A particle in a wavy disc with the harmonics 1, 5 and 6

A hard wall follows (0.6ρ cos t, ρ sin t), with ρ = 1 + 0.15 cos t + 0.05 cos 5t − 0.02 cos 6t. Bound the lowest eigenvalue λ of the continuum −∇² inside.

Bounds, including those on the sums u and v, are rounded outwards (lower ones down, upper ones up). Percentages come from the printed bounds.

The area is 0.60762π, so Faber–Krahn gives λ ≥ 9.517. In polar coordinates, these two sums solve −∇²ψ = k²ψ exactly, for k = 3.24 and 3.35:

u = J₀(3.24r) + 0.42 J₁(3.24r) cos θ − 0.73 J₂(3.24r) cos 2θ + 0.17 J₃(3.24r) cos 3θ − 0.57 J₄(3.24r) cos 4θ + 3.2 J₅(3.24r) cos 5θ − 7.4 J₆(3.24r) cos 6θ
v = J₀(3.35r) + 0.48 J₁(3.35r) cos θ − 0.7 J₂(3.35r) cos 2θ + 0.23 J₃(3.35r) cos 3θ − 0.79 J₄(3.35r) cos 4θ + 2.8 J₅(3.35r) cos 5θ − 4.3 J₆(3.35r) cos 6θ

Along the part of the wall that symmetry doesn't repeat, with each term rounded to three decimals and left out if that gives zero:

t | r, θ | u on the wall | v on the wall
0° | 0.708, 0.0° | 0.059 + 0.227 − 0.301 + 0.030 − 0.031 + 0.042 − 0.019 = 0.007 | 0.017 + 0.253 − 0.298 + 0.044 − 0.049 + 0.043 − 0.014 = −0.004
15° | 0.735, 24.1° | 0.012 + 0.201 − 0.208 + 0.010 + 0.004 − 0.025 + 0.019 = 0.013 | −0.029 + 0.222 − 0.206 + 0.015 + 0.006 − 0.026 + 0.014 = −0.004
30° | 0.798, 43.9° | −0.090 + 0.144 − 0.013 − 0.026 + 0.047 − 0.056 + 0.004 = 0.010 | −0.131 + 0.156 − 0.013 − 0.038 + 0.072 − 0.057 + 0.003 = −0.008
45° | 0.883, 59.0° | −0.209 + 0.084 + 0.165 − 0.048 + 0.036 + 0.048 − 0.065 = 0.011 | −0.245 + 0.088 + 0.160 − 0.069 + 0.056 + 0.048 − 0.045 = −0.007
60° | 0.990, 70.9° | −0.322 + 0.036 + 0.277 − 0.049 − 0.022 + 0.181 − 0.050 = 0.051 | −0.348 + 0.034 + 0.262 − 0.070 − 0.033 + 0.181 − 0.035 = −0.009
75° | 1.064, 80.9° | −0.372 + 0.011 + 0.322 − 0.030 − 0.090 + 0.173 + 0.100 = 0.114 | −0.388 + 0.008 + 0.299 − 0.042 − 0.136 + 0.173 + 0.069 = −0.017
90° | 1.020, 90.0° | −0.345 + 0.349 − 0.100 + 0.140 = 0.044 | −0.367 + 0.328 − 0.151 + 0.097 = −0.093
105° | 0.893, 99.1° | −0.222 − 0.025 + 0.335 + 0.023 − 0.054 − 0.085 + 0.040 = 0.012 | −0.257 − 0.026 + 0.323 + 0.033 − 0.083 − 0.085 + 0.028 = −0.067
120° | 0.807, 109.1° | −0.103 − 0.064 + 0.264 + 0.034 − 0.011 − 0.076 − 0.017 = 0.027 | −0.143 − 0.069 + 0.258 + 0.049 − 0.018 − 0.077 − 0.012 = −0.012
135° | 0.766, 121.0° | −0.040 − 0.108 + 0.152 + 0.036 + 0.023 − 0.026 − 0.030 = 0.007 | −0.081 − 0.118 + 0.150 + 0.053 + 0.035 − 0.026 − 0.021 = −0.008
150° | 0.673, 136.1° | 0.121 − 0.169 − 0.011 + 0.018 + 0.026 + 0.026 + 0.002 = 0.013 | 0.080 − 0.189 − 0.011 + 0.026 + 0.041 + 0.026 + 0.001 = −0.026
165° | 0.535, 155.9° | 0.380 − 0.222 − 0.141 − 0.005 + 0.001 + 0.006 + 0.003 = 0.022 | 0.345 − 0.255 − 0.142 − 0.007 + 0.002 + 0.006 + 0.002 = −0.049
180° | 0.468, 180.0° | 0.503 − 0.235 − 0.172 − 0.011 − 0.007 − 0.006 − 0.002 = 0.070 | 0.474 − 0.272 − 0.174 − 0.016 − 0.011 − 0.006 − 0.001 = −0.006

A fine grid with a bound on the second derivative proves u ≥ 0.0064 and v ≤ −0.0034 on the whole wall. As v(0) = 1, a nodal domain of v lies inside, so λ ≤ 3.35² = 11.2225. If u were negative somewhere inside, that nodal domain would have the level 3.24², and so by Faber–Krahn an area of at least 0.5509π. For r ≤ 0.25, |Jₘ(x)| ≤ (x/2)ᵐ/m! gives u ≥ J₀(0.81) − 0.233 > 0. The remaining area 0.54512π is too small. So u is positive, and by Barta λ ≥ 3.24² = 10.4976. Linear programs for the coefficients, which must leave a margin for the gaps in the grid, give:

highest order | lower | upper | gap/upper | time
0 | 5.09 | none found | – | 0.2 s
1 | 5.5 | 16.1 | 66% | 0.4 s
2 | 9.8 | 11.7 | 16% | 0.3 s
4 | 10.0 | 11.7 | 15% | 0.5 s
7 | 10.70 | 11.06 | 3.3% | 0.6 s
11 | 10.76 | 10.99 | 2.1% | 1.0 s
17 | 10.826 | 10.923 | 0.89% | 1.2 s

The best lower bound, 10.826, beats Faber–Krahn by 14%.